Four particles with a power-law potential: the lowest level of each permutation symmetry

Four particles of equal mass move in the three-dimensional continuum at zero total momentum, with H = Σpᵢ²/2m + Σv(rᵢⱼ) over 6 pairs and v(r) = −1/√r. Units are ħ = m = 1. Functions of their positions are sorted by Young diagrams, from the symmetric [4] to the antisymmetric [1,1,1,1]. Bound the bottom E of the spectrum for each diagram. Which orderings follow?

Bounds and ranges are rounded outwards (lower ends down, upper ends up). Gaps come from the printed numbers.

Pairs. At zero total momentum H is the sum over pairs of ap² + v with a = 2/4 (Hall–Post), so an even pair is above that operator's lowest even level, and an odd pair above its lowest odd one (0 if there is none). These are at least −0.5519 and −0.3612. On average, even pairs outnumber odd ones by the diagram's content, Σ(column − row).
Stars. H is also half the sum, over each choice of a central particle, of the others moving independently around it in ap² + v with a = 1/3 (Lévy-Leblond). They must fill its levels as if each column of the diagram were one kind of fermion. Let Fₙ be the sum of the lowest n states; labels such as 1p count the levels within a partial wave. A column of length n then contributes [(4 − n)Fₙ + nFₙ₋₁]/2. The lowest states are at or above −0.6318 (1s) and −0.4134 (1p ×3).
diagram | content | even, odd pairs | pairs: E ≥
[4] | 6 | 6, 0 | −3.312
[3,1] | 2 | 4, 2 | −2.930
[2,2] | 0 | 3, 3 | −2.740
[2,1,1] | −2 | 2, 4 | −2.549
[1,1,1,1] | −6 | 0, 6 | −2.168
Stars beat pairs for none of these; for [1,1,1,1] they give 2 F₃ ≥ −2.918.

Upper bounds come from one determinant for each column, a product that has exactly that symmetry because the columns fill nested sets of oscillator orbitals, the lowest being exp(−r²/2s), filled in the order x, y, z, xx, xy, xz, yy, …. With Q quanta, their internal kinetic energy is (Q + 4.5)/2s, and their potential energy is a sum of Talmi integrals Iₖ, the means of v in the densities r²ᵏ exp(−r²/2s). As v is concave in r², any tangent α + λr² lies above it, and that solvable problem bounds E from the same side (envelope theory). The gap to the best lower bound is relative to the size of the lower bound.
diagram | Q | ⟨V⟩ | s | E ≤ | envelope: E ≤ | gap
[4] | 0 | 6I₀ | 2.1 | −3.215 | −2.725 | 2.9%
[3,1] | 1 | 4I₀ + 2I₁ | 2.96 | −2.786 | −2.384 | 4.9%
[2,2] | 2 | (11/4)I₀ + (5/2)I₁ + (3/4)I₂ | 3.95 | −2.468 | −2.133 | 9.9%
[2,1,1] | 2 | 2I₀ + 4I₁ | 4.01 | −2.430 | −2.133 | 4.7%
[1,1,1,1] | 3 | 6I₁ | 5.29 | −2.126 | −1.938 | 1.9%

What follows. The bounds order 9 of the 10 pairs of diagrams, through chains of these steps: [4] is below [3,1]; [3,1] is below [2,2] and [2,1,1]; [2,2] and [2,1,1] are below [1,1,1,1]. The step from [4] to [3,1] costs between 0.28 and 0.53.